Jaynes–Cummings–Hubbard model on the honeycomb lattice at filling 1

Each site of the infinite honeycomb lattice holds any number of photons a, and one two-level atom with lowering operator σ, so that n = a†a + σ†σ counts excitations. A site has 3 neighbours.
H = −Σ_⟨ij⟩ K_ij + Σ u_i, with K_ij = a_i†a_j + h.c. and u = −6σ†σ − 12(a†σ + σ†a).
Bound e, the lowest energy per site at mean density ⟨n⟩ = 1.

Bounds and percentage ranges are rounded outwards (lower ends down, upper ends up). Gaps and other percentages come from the printed numbers.

Anderson's bound writes H as a sum of overlapping cluster Hamiltonians h, each at least its lowest level. A chemical potential handles the density: replacing u by v = u + 9n shifts e by 9. Each h conserves N = Σ n, so small N can be diagonalized (levels at or near the minimum are rounded down, to certified floors). For the tail of large N, h is bounded by a sum of one-site floors, since ±K_ij ≤ n_i + n_j, and a tangent to the lower polariton, −3 − √(9 + 144n), gives u ≥ −49/4 − 4n.
A bond has h = −K₁₂ + (1/3)(v₁ + v₂). On |σ, σ⟩, |a, σ⟩, |a, a⟩, |aσ, 0⟩, |a², 0⟩ (symmetrized) it is [2, −4√2, 0, 0, 0; −4√2, 4, −4√2, −1, 0; 0, −4√2, 6, 0, −2; 0, −1, 0, 4, −4√2; 0, 0, −2, −4√2, 6]. For N = 0…5 the lowest levels are 0, −2.531, −4.5294, −4.422, −3.992, −3.363. For whole n the floor is (2/3)n − 49/12 ≥ 0.65n − 49/12 on each end, so h ≥ 0.65N − 49/6, which is at least −4.2667 from N = 6 on. So e ≥ −9 + 3/2 × (−4.5294) ≥ −15.795.

For the star of bonds around a site, let h be 0.74u + 8.48n at the centre, plus the mean of 0.26u + 3.88n − 1.5K over its 3 neighbours. For N = 0…7 the lowest levels are 0, −2.965, −3.119, −3.21, −3.2249, −2.716, −2.133, −1.498, and none is below −0.824 from there to N = 20. For whole n the floor is 4.02n − 9.065 ≥ 0.44n − 9.065 on the centre and (67/150)n − 637/600 ≥ 0.44n − 637/600 on each of 3 tips, so h ≥ 0.44N − 12.25, which is at least −3.01 from N = 21 on. The stars add up to H with u replaced by u + 12.36n, so e ≥ −12.36 − 3.2249 ≥ −15.585.

Trial states bound e from above. The best Gutzwiller product of one-site states that was found has n = 1. On-site energy −15.369 and hopping 0 give e ≤ −15.369. Products of clusters of 2 sites, holding 1/3 of the bonds, give −15.418. Those of 4 sites, holding 1/2 of the bonds, give −15.443. A pair gas starts from n = 1 everywhere, each site in its lowest state, with energy −15.36932. Exciting a bond to the normalized first-order correction to its two sites costs Δ = 10.5406, with matrix element τ = 1.01633. Let ψ be the square root of a distribution that excites disjoint bonds with weight y² each, y = 0.092. As ψ ≥ 0 and no off-diagonal element of H is positive, other hops can be dropped, and a bond that is excited with probability w adds at most w(Δ − 2τ/y). The monomer–dimer recursion gives w ≥ 0.00812250. With 3/2 bonds per site that adds at most −0.14076, so e ≤ −15.510.

In the table, a cluster's bonds first have equal weights within a class, each with its share of its ends. Then each u, n and bond gets its own weight. The chemical potential is optimized for every entry. Sectors up to the listed N are certified one by one, on symmetric states, which hold the lowest level by Perron–Frobenius. Gaps from the reweighted bounds to −15.510 are relative to T = 0.269, the size of the retained hopping energy in the pair gas.
clusters | sites | N ≤ | states in the largest sector | e ≥ (equal) | e ≥ (reweighted) | gap | seconds
bonds | 2 | 18 | 37 | −15.794 | −15.794 | 106% | 0.05
pairs of adjacent bonds | 3 | 12 | 301 | −15.678 | −15.654 | 54% | 0.5
stars | 4 | 19 | 3436 | −15.613 | −15.585 | 28% | 2

Once averaged over the lattice's symmetries, a state has the same ⟨n⟩, ⟨u⟩ and ⟨K⟩ throughout each class, and reweighting exploits that. The optimum of the equally weighted stars has these uncertified averages:
part | averages | its best share of the class's u or K
α: 1 site of degree 3 | ⟨n⟩ = 1.00, ⟨u⟩ = −14.98 | 0.74
β: 3 sites of degree 1 | ⟨n⟩ = 1.00, ⟨u⟩ = −15.18 | 0.26
3 bonds α–β | ⟨K⟩ = 0.35 | 1.00
After reweighting, ⟨u⟩ = −15.07 on sites and ⟨K⟩ = 0.34 on bonds. Leaving the weights of n or of u unoptimized gives −15.603 or −15.613. With all weights free, also making equivalent sites agree on every P(n) up to n = 4 gives −15.583. Thus −15.583 ≤ e ≤ −15.510, and the Gutzwiller bound is too high by 52% to 80% of T.

With the hopping scaled by s, using reweighted stars:
s | e ≥ | Gutzwiller e ≤
1/4 | −15.380 | −15.369
1/2 | −15.414 (limited by the tail) | −15.369
3/4 | −15.480 | −15.369
5/4 | −15.739 | −15.400
3/2 | −15.946 | −15.564
2 | −16.519 | −16.144
As e is concave in s, the true hopping energy at s = 1 is at least (−15.946 + 15.51)/0.5 = −0.872 and at most (−15.51 + 15.414)/0.5 = −0.192.